Error bounds on the B–N midpoint density in iminoborane

Iminoborane, HBNH, is linear, in the order H–B–N–H′ along z. It has B–H = 1.18 Å, B–N = 1.24 Å and N–H′ = 1.00 Å. Ĥ is the Coulomb Hamiltonian of 8 electrons (6 more are frozen) in 9 orbitals: 4σ² 5σ² 1π⁴ of Hartree–Fock (RHF) in cc-pVDZ, and the 5 virtual combinations closest to the STO-3G space. Its rounded integrals define a finite-basis problem, not the continuum one. Energies are in mEh, with totals counted from E(RHF) = −80.300 Eh. The Fock levels are 4σ −730 (57% on N), 5σ −606, 1π −421 (72% on N), 2π 336 (73% on B), 6σ 464 (40% on B), 7σ 627 (39% on H′) and 8σ 1262 (53% on B). Percentages are uncertified weights of orbitals on atoms and, below, of vectors in excitations i → a of the RHF determinant (only the largest are listed).

ψ is the lowest of 1436 ¹A₁ states (in C₂v), and A is the B–N midpoint density, the density of all electrons halfway between those nuclei (in a₀⁻³). Operators are projected on these states. Enclose ⟨A⟩ in ψ from the means E, a and standard deviations σ, Δ of Ĥ, A in trial states φ: Ritz vectors in the Hartree–Fock determinant's Krylov spaces. A sharp floor under the second level may be used. Bounds are rounded outwards. Widths are taken from the printed bounds; other table entries, intermediate steps and diagnostics use unrounded values.

As an exception, ratios quoted in the text come from the printed numbers. Bounds on sin θ are rounded up, and the worst-case cos θ down.

The one-electron matrix of A has the rounded eigenvalues 0 (×8), 0.1348, and the frozen electrons add 0.1590. Filling the unrounded ones from either end with 4 pairs gives A₋ = 0.158 ≤ A ≤ A₊ = 0.429. Shell by shell, RHF gives 0.15899 (frozen electrons) + 2×0.08244 (4σ) + 2×0.01775 (5σ) ≈ 0.3594. The determinant's Δ² = 2×0.0530² (4σ → 7σ) + 2×0.0246² (5σ → 7σ) + 2×0.00669² (4σ → 8σ) + … ≈ 0.0833², and its σ² = 399² is 36% 1π² → 2π², 15% 4σ 1π → 2π 8σ and 6.6% 5σ 1π → 2π 8σ. The second ¹A₁ level (93% 1π → 2π), rounded down, is β = 277. A verified Cholesky factorization of Ĥ − β plus a rank-one term proves that only ψ lies below it (this step needs the whole matrix, and is not timed below).

Write ψ = φ cos θ + χ sin θ, with χ ⊥ φ. Any admixture of levels above β adds to the spread of φ's energy, so (Temple, Eckart) tan θ ≤ σ/(β − E), which for Krylov 2 is 180.0/(277 + 77.0): at worst, sin θ = 0.454 and cos θ = 0.8910. If B ⪰ 0 has mean b in φ, Cauchy–Schwarz gives ⟨B⟩ ≥ ⟨ψ|B|φ⟩²/b ≥ (b cos θ − Δ sin θ)²/b for a positive bracket (Weinhold). Here a = 0.3575 and Δ = 0.08106. For B = A − 0.158 the bracket is 0.1995×0.8910 − 0.08106×0.454 = 0.1410, so ⟨A⟩ ≥ 0.158 + 0.1410²/0.1995 ≈ 0.257. For B = 0.429 − A the bracket is 0.0715×0.8910 − 0.08106×0.454 = 0.0269, so ⟨A⟩ ≤ 0.429 − 0.0269²/0.0715 ≈ 0.419.

The same steps for each trial state, with the milliseconds taken to find it, give:
φ | dimension | ms | E | σ | a | Δ | sin θ ≤ | lower | upper
RHF | 1 | <0.1 | 0.0 | 399 | 0.3594 | 0.0833 | 0.822 | 0.168 | A₊
Krylov 2 | 2 | 5 | −77.0 | 180 | 0.3575 | 0.0811 | 0.454 | 0.257 | 0.419
Krylov 4 | 4 | 10 | −91.7 | 61.0 | 0.3575 | 0.0803 | 0.164 | 0.327 | 0.383
Krylov 6 | 6 | 17 | −93.1 | 23.4 | 0.3573 | 0.0806 | 0.0632 | 0.346 | 0.368
Krylov 8 | 8 | 22 | −93.3 | 10.8 | 0.3572 | 0.0807 | 0.0291 | 0.3524 | 0.3620
Krylov 12 | 12 | 31 | −93.4 | 0.918 | 0.35745 | 0.0806 | 0.00248 | 0.35704 | 0.35785
Krylov 16 | 16 | 40 | −93.4 | 0.0911 | 0.357462 | 0.0806 | 0.000247 | 0.357422 | 0.357502

The RHF value, 0.3593635, is first excluded by Krylov 12, and Krylov 16 proves that correlation in this space lowers ⟨A⟩ by 0.001861 to 0.001942 a₀⁻³. The width at Krylov 16 is 4.2% of 0.00190, the distance from RHF's 0.35936 to the uncertified true 0.35746.

Diagonalization (uncertified) gives E₀ = −93.39 and ⟨A⟩ = 0.3574621, and locates the slack. For some of the trial states, the table compares the bound on sin θ that an exact E₀ would allow with the true value, and then shows what the error χ is made of and how much it changes ⟨A⟩:
φ | E − E₀ | Eckart's √((E − E₀)/(β − E₀)) | true sin θ | χ | unsigned cosine of χ and (A − a)φ | linear term, sin 2θ ⟨χ, Aφ⟩ | ⟨A⟩ − a
Krylov 2 | 16 | 0.22 | 0.12 | 61% doubles | 0.0092 | 0.00017 | −7.2×10⁻⁵
Krylov 4 | 1.7 | 0.069 | 0.042 | 55% singles | 0.0011 | −7.4×10⁻⁶ | −6.1×10⁻⁵
Krylov 6 | 0.30 | 0.029 | 0.019 | 71% singles | 0.050 | 0.00015 | 0.00015
Krylov 8 | 0.050 | 0.012 | 0.0069 | 62% singles | 0.19 | 0.00022 | 0.00022
Krylov 12 | 0.00031 | 0.00092 | 0.00046 | 55% doubles | 0.22 | 1.7×10⁻⁵ | 1.7×10⁻⁵

At Krylov 4, the bound on sin θ is 3.9 times the truth: it allows for an error only 370 above E₀, while the root-mean-square excitation is 1440.

With Krylov 16's sin θ ≤ 0.000247, the same quantity at some other places is bounded too:
place | range | RHF | a | Δ | lower | upper
H–B | [0.002, 0.365] | 0.1866 | 0.18342 | 0.123 | 0.18335 | 0.18349
N–H′ | [0.128, 0.638] | 0.4306 | 0.43020 | 0.167 | 0.43011 | 0.43029

This proves the order H–B < B–N < N–H′.

Varying B–N, with new orbitals, Krylov 16 gives:
B–N | β − E | σ | sin θ ≤ | range | a | Δ | lower | upper
1.10 Å | 461 | 0.0589 | 0.000128 | [0.238, 0.574] | 0.477174 | 0.102 | 0.477147 | 0.477200
1.24 Å | 370 | 0.0911 | 0.000247 | [0.158, 0.429] | 0.357462 | 0.0806 | 0.357422 | 0.357502
1.50 Å | 247 | 0.195 | 0.000791 | [0.066, 0.259] | 0.20913 | 0.0574 | 0.20904 | 0.20923
1.70 Å | 180 | 0.595 | 0.00331 | [0.033, 0.178] | 0.13914 | 0.0442 | 0.13884 | 0.13943
2.00 Å | 113 | 2.71 | 0.0241 | [0.0124, 0.1059] | 0.0763 | 0.0298 | 0.0748 | 0.0778

So ⟨A⟩ falls at each step from 1.10 Å to 2.00 Å.